Confining the equilibrium size of ¹A₁g in two electrons on five charges 2/3 (centred square)

Two electrons move in the continuum around fixed point charges: X(2), X(3), X(4) and X(5) go round a square, at a distance R from X(1) at its centre. In atomic units Ĥ = h₁ + h₂ + 1/r₁₂ + C/R, with h = −∇²/2 − (2/3)/r_X(1) − (2/3)/r_X(2) − (2/3)/r_X(3) − (2/3)/r_X(4) − (2/3)/r_X(5). Here C/R is the centres' exact repulsion, so C is 4·(4/9)/1 + 4·(4/9)/1.414 + 2·(4/9)/2 ≈ 3.479. The point group is D4h, with X(1) at (0, 0, 0)R and X(2) at (1.00, 0, 0)R and the others placed by symmetry. E(R) is the lowest level in ¹A₁g (totally symmetric). Where is its minimum, with the shape held fixed?

Bounds are rounded outwards (lower ones down, upper ones up), C is rounded down in the bound for small R, and each chord's constant term comes from its rounded slope. Gaps and percentages come from the printed numbers, and the gaps are rounded up.

At each size, h is replaced by certified lower bounds on its levels, and 1/r₁₂ by the smaller (Q r₁₂ Q)⁻¹ on a set Q of orbital pairs. That is Bazley's lower bound on E, and it also gives a ρ below the next level. A normalized ψ of K correlated Gaussians gives the upper bound λ, with residual r = (Ĥ − λ)ψ. For a shift c that makes Ĥ + c positive, (Ĥ − E)(Ĥ − ρ)/(Ĥ + c) ≥ 0. This weighted form of Temple's inequality puts E within the gap μ(ρ + c)/(ρ − λ) of λ, for a certified μ ≥ ⟨r|(Ĥ + c)⁻¹|r⟩, rounded up far enough to cover the rounding of λ. An uncertified scan with a small basis locates the well and guides the choice of sizes. At R = 2.01, where ρ = −0.218 and c = 2.14:

K | λ | weighted gap
8 | −0.7157 | 0.00540·1.922/0.4977 ≤ 0.0209
16 | −0.71754 | 0.00110·1.922/0.49954 ≤ 0.00424
32 | −0.717883 | 0.000147·1.922/0.499883 ≤ 0.000566
64 | −0.7179295 | 1.53×10⁻⁵·1.922/0.4999295 ≤ 0.0000589
128 | −0.71793440 | 1.26×10⁻⁶·1.922/0.49993440 ≤ 0.00000485

The well's lowest upper bound is U = −0.71793440, at R = 2.01. Other sizes, each with its own c, can do with fewer Gaussians where they lie well above that:

R | Bazley | ρ | K | λ | weighted gap | best lower bound L | seconds
1.2 | −0.5883 | 0.351 | 8 | −0.5621 | 0.00503·3.352/0.9131 ≤ 0.0185 | −0.5806 | 7.1
1.83 | −0.7279 | −0.167 | 64 | −0.7141260 | 1.35×10⁻⁵·2.312/0.5471260 ≤ 0.0000571 | −0.7141831 | 30
1.975 | −0.7300 | −0.215 | 128 | −0.71779485 | 1.28×10⁻⁶·1.934/0.50279485 ≤ 0.00000493 | −0.71779978 | 78
2.003 | −0.7299 | −0.214 | 128 | −0.71792631 | 1.33×10⁻⁶·1.919/0.50392631 ≤ 0.00000507 | −0.71793138 | 84
2.01 | −0.7301 | −0.218 | 128 | −0.71793440 | 1.26×10⁻⁶·1.922/0.49993440 ≤ 0.00000485 | −0.71793925 | 80
2.022 | −0.7299 | −0.222 | 128 | −0.71792582 | 2.02×10⁻⁶·1.908/0.49592582 ≤ 0.00000778 | −0.71793360 | 67
2.045 | −0.7295 | −0.229 | 128 | −0.71783435 | 2.24×10⁻⁶·1.9/0.48883435 ≤ 0.00000871 | −0.71784306 | 63
2.17 | −0.7265 | −0.257 | 64 | −0.7158188 | 1.48×10⁻⁵·1.81/0.4588188 ≤ 0.0000584 | −0.7158772 | 22
2.9 | −0.6864 | −0.302 | 32 | −0.677952 | 0.000191·1.609/0.375952 ≤ 0.000818 | −0.678770 | 10
6 | −0.5198 | −0.430 | 8 | −0.5129 | 0.00920·1.481/0.0829 ≤ 0.1644 | −0.5198 | 6.1
13 | −0.4560 | −0.440 | 8 | −0.438 | no bound | −0.4560 | 12
27 | −0.4495 | −0.443 | 8 | −0.4409 | no bound | −0.4495 | 12

Scaling lengths by R turns R²Ĥ into a kinetic energy plus R times a fixed potential, so R²E is concave and lies above its chords. Between sizes a and b, R²(E − U) is therefore at least its own chord less |U|(R − a)(b − R). Give each size with L > U the reach w = R√((L − U)/|U|), rounded down. By Cauchy–Schwarz, E stays above U between two sizes whose reaches add up to more than the step between them:

R | L − U | w | w + next w, against the step
1.2 | 0.13733440 | 0.524 | 0.656 > 0.63
1.83 | 0.00375130 | 0.132 | 0.159 > 0.145
1.975 | 0.00013462 | 0.027 | 0.0311 > 0.028
2.003 | 0.00000302 | 0.0041 | —
2.01 | −0.00000485 | no reach | —
2.022 | 0.00000080 | 0.00213 | 0.02513 > 0.023
2.045 | 0.00009134 | 0.023 | 0.139 > 0.125
2.17 | 0.00205720 | 0.116 | 0.793 > 0.73
2.9 | 0.03916440 | 0.677 | 3.827 > 3.1
6 | 0.19813440 | 3.15 | 11 > 7
13 | 0.26193440 | 7.85 | 24.35 > 14
27 | 0.26843440 | 16.5 | —

For small R, uniting the centres and dropping the electrons' repulsion (1s², charge 10/3) gives E ≥ −100/9 + 3.4793/R, which is at least 0.48 up to R = 0.3. Its reach there is 0.387, and 0.911 > 0.9 joins it to R = 1.2. For large R, the lowest level of h is above −0.3211 at R = 27 and never falls on stretching (Lieb and Simon), so from there on E ≥ −0.6422 > U. Over all R, then, E is lowest between R = 2.003 and 2.022 (±0.47%). The chords there, rounded down to R²E ≥ 2.89951136 − 2.88560086R and 2.91399383 − 2.89280607R, keep E above −0.7179393 and −0.7179431, so that minimum is in [−0.7179431, −0.71793440]. The minimum is between 0.27348995 and 0.2734987 below separated centres with one 1s electron on a charge 2/3 and one 1s electron on another charge 2/3 (−2/9 − 2/9 = −4/9), a depth known to ±0.0016%. Other ways of breaking up, or of changing shape, may lie lower. Bazley's bounds alone first exceed U at R = 1.2 and 2.9, going outwards.